Spin-polarized electrons in a Landau level at ν = 2/7 with V₁, V₃ and V₅ repulsion: bounds in the thermodynamic limit

Spin-polarized electrons are restricted to a Landau level of the infinite plane, at filling ν = 2/7. Pairs of relative angular momentum m have the energies V₁ = 1, V₃ = 0.8 and V₅ = 0.6, and the others none. The magnetic length is 1. Bound e, the least energy per particle of a translation-invariant state.

Bounds are rounded outwards (lower ones down, upper ones up). Gaps come from the printed numbers.

Uniform Hartree–Fock has e₀ = 2ν Σ V_m = 48/35. Fourier components b_G of the local filling add Σ b_G² U(G)/(2ν), where U = 4 Σ V_m L_m(G²) exp(−G²/2) = (48/5 − (128/5) G² + (84/5) G⁴ − (68/15) G⁶ + (1/2) G⁸ − (1/50) G¹⁰) exp(−G²/2). These periodic states (the crystals are triangular), averaged over translations, bound e from above. Each shows its first shells with |b_G| > 0.002, with U at the unrounded G, and r collects the other shells and the rounding.
Stripes of wave number 1.1, G ≈ 1.10, 2.20, 3.30: e₀ + (7/4)·[2·0.249²·(−2.070) + 2·0.155²·(−1.199) + 2·0.046²·(−0.702) + r] ≤ 0.813, with r ≈ −0.002.
Electron crystal, G ≈ 1.44, 2.49, 2.88: e₀ + (7/4)·[6·0.170²·(−1.132) + 6·0.060²·(−1.266) + 6·0.036²·(−0.829) + r] ≤ 0.967, with r ≈ −0.0014.
Two-electron bubbles, G ≈ 1.02, 1.76, 2.04: e₀ + (7/4)·[6·0.163²·(−2.013) + 6·0.029²·(−0.619) + 6·0.004²·(−0.956) + r] ≤ 0.740, with r ≈ −0.037.
Three-electron bubbles, G ≈ 0.83, 1.44, 1.66: e₀ + (7/4)·[6·0.162²·(−1.028) + 6·0.024²·(−1.132) + 6·0.009²·(−0.648) + r] ≤ 1.006, with r ≈ −0.043.

The pair projector on m has the Fourier transform 4π L_m(q²) exp(−q²/2), with Laguerre's L_m. A positive-definite interaction costs at least its Hartree energy less its self-energy, which for that projector is ν − (−1)^m per particle. Pairs with even m don't occur, so their energies can be changed freely, and the others can be lowered. So use any pair energies w_m with w_m ≤ V_m for odd m and P(x) = Σ w_m L_m(x) ≥ 0 for x = q² ≥ 0. Then e ≥ −(5/7) Σ_even w_m + (9/7) Σ_odd w_m.
With w₀, …, w₆ = 1.627, 1, 0.769, 0.516, 0.36, 0.191, 0.096, Σ w_m L_m(x) = 4.559 − 7.057 x + 7.827 x²/2! − 5.786 x³/3! + 2.755 x⁴/4! − 0.767 x⁵/5! + 0.096 x⁶/6!. An exact root count shows P ≥ 0, with local minima of 0.00084 at q ≈ 1.34, 0.0017 at q ≈ 2.58 and 0.71 at q ≈ 3.93. So e ≥ (−5/7)·2.852 + (9/7)·1.707 ≥ 0.157.

The table gives the best such bound, with w_m to six places, as more m are used, so its rows are separate certificates that can beat the more coarsely rounded working above. It also describes the dual optimum (uncertified): the rings where P = 0, which carry all its structure factor, and its pairs per particle in each channel, which would be 4/7 without correlations.
m ≤ | e ≥ | gap | first rings, q | pairs, m = 1, 3, … | time
0 | 0.000 | 117% | – | – | 5 ms
2 | 0.000 | 117% | – | – | 60 ms
4 | 0.000 | 117% | – | – | 60 ms
6 | 0.160 | 92% | 1.33, 2.58, 3.94 | 0.16, 0, 0 | 0.3 s
8 | 0.160 | 92% | 1.33, 2.58, 3.94 | 0.16, 0, 0, 3.63 | 0.3 s
12 | 0.187 | 88% | 1.31, 2.52, 3.33 | 0.19, 0, 0, 3.13 | 0.5 s
20 | 0.208 | 84% | 1.29, 2.44, 2.83 | 0.21, 0, 0, 2.79 | 0.7 s
32 | 0.210 | 84% | 1.29, 2.42, 2.80 | 0.21, 0, 0, 2.77 | 0.9 s
So 0.210 ≤ e ≤ 0.740, with the lower bound from the row m ≤ 32, whose own certificate isn't printed. Gaps are shares of e₀ − 0.740 ≈ 0.631, and include the trial state's error.

Other fillings, with m ≤ 20:
ν | e ≥ | e ≤ | best state tried
1/6 | 0.000 | 0.107 | electron crystal
1/4 | 0.052 | 0.605 | two-electron bubbles
1/3 | 0.426 | 0.994 | two-electron bubbles
2/5 | 0.789 | 1.403 | stripes of wave number 1.1
1/2 | 1.376 | 1.965 | stripes of wave number 1.1